An exciton in a polarizable monolayer in a magnetic field

The Rytova–Keldysh attraction with screening length r₀ = 2 is v = ∫₀^∞ e^(−t) dt/√(r² + 4t²). In excitonic units the relative motion in the continuum plane has H = −½∇² + V, with V = −v + 0.0002r² for equal masses and zero pseudomomentum in a field B = 0.04. Enclose E, the second level with angular momentum m = 2.

Bounds are rounded outwards (lower ones down, upper ones up), and coefficients so as to lower each tangent and raise the parabola. Gaps and percentages come from the printed numbers.

On radial functions, with measure r dr, H = −½(d²/dr² + (1/r)d/dr) + 2/r² + V. Near 0, v ≈ 0.5 ln(2.246/r) + 0.25r, and far out v ≈ 1/r − 4/r³. Since V ≥ −1/r, the Coulomb level with one node, n = 7/2, gives E ≥ −1²/(2·3.5²) = −2/49. V is convex in 1/r, so it lies above its tangent at r = 9.5, 0.0482 − 1.253/r. Hence E ≥ 0.0482 − 1.253²/(2·3.5²) ≥ −0.0159. V is concave in r², so it lies below the parabola −0.1116 + 0.000415r² that touches at r = 13. Its frequency is ω = √0.00083, so E ≤ −0.1116 + 5ω ≤ 0.0325.

Some values, each from the unrounded v:
r | r·v | V | tangent | parabola
0.4 | 0.379 | −0.949 | −3.08 | −0.112
1 | 0.592 | −0.592 | −1.20 | −0.111
3 | 0.835 | −0.276 | −0.369 | −0.108
6 | 0.930 | −0.148 | −0.161 | −0.0967
9 | 0.962 | −0.0907 | −0.0910 | −0.0780
10 | 0.968 | −0.0768 | −0.0771 | −0.0701
20 | 0.991 | 0.0305 | −0.0145 | 0.0544
30 | 0.996 | 0.147 | 0.00643 | 0.262
60 | 0.999 | 0.703 | 0.0273 | 1.38

Temple's E ≥ ⟨H⟩ − variance/(ρ − ⟨H⟩) needs a floor ρ under all but two levels of m = 2. The tangent at r = 12, with n = 9/2, gives 0.083 − 1.628²/(2·4.5²) ≥ 0.0175. Counting nodes in a staircase below V gives ρ = 0.0546.

Lehmann's and Ritz's bounds from r² (1 + αr)exp(−αr), with a geometric sequence of α chosen afresh in each row. The moments (uncertified) are Ritz's, and the variance is that of the mixture with the highest Temple bound. Gaps are relative to the last ⟨v⟩.
functions | first α | ratio | ⟨r⟩ | ⟨v⟩ | variance | lower | upper | gap/⟨v⟩ | seconds, given the α
2 | 0.39 | 1.2 | 12.7 | 0.100 | 2.1e-4 | 0.0043 | 0.0091 | 0.046 | 0.009
3 | 0.28 | 1.3 | 11.8 | 0.108 | 1.3e-4 | 0.0051 | 0.0075 | 0.023 | 0.01
4 | 0.5 | 1.2 | 11.6 | 0.107 | 7.9e-5 | 0.0057 | 0.0070 | 0.012 | 0.01
6 | 0.3 | 1.2 | 11.7 | 0.105 | 6.8e-6 | 0.00649 | 0.00662 | 0.0012 | 0.02
9 | 0.2 | 1.2 | 11.8 | 0.105 | 1.1e-6 | 0.006572 | 0.006593 | 2.0e-4 | 0.02
13 | 0.2 | 1.2 | 11.8 | 0.105 | 1.8e-7 | 0.0065881 | 0.0065912 | 3.0e-5 | 0.03
18 | 0.1 | 1.2 | 11.8 | 0.105 | 1.3e-8 | 0.00659061 | 0.00659085 | 2.3e-6 | 0.04

So 0.00659061 ≤ E ≤ 0.00659085. Half of the variance comes from r < 21 with two functions, and from r < 32 with 18. Relative to ⟨v⟩, the earlier lower bounds fall short of the best upper one by 45% (Coulomb) and 21% (tangent).

Some low levels:
m, level | tangent | parabola | lower | upper
0, 1 | −0.4774 | −0.252 | −0.37388 | −0.37387
1, 1 | −0.1526 | −0.0971 | −0.13698 | −0.13696
0, 2 | −0.1526 | −0.0361 | −0.09914 | −0.09912
2, 1 | −0.0621 | −0.0361 | −0.05414 | −0.05413
1, 2 | −0.0621 | 0.0019 | −0.03786 | −0.03784
0, 3 | −0.0621 | 0.0325 | −0.01727 | −0.01721
So 2p lies at least 0.0378 below 2s.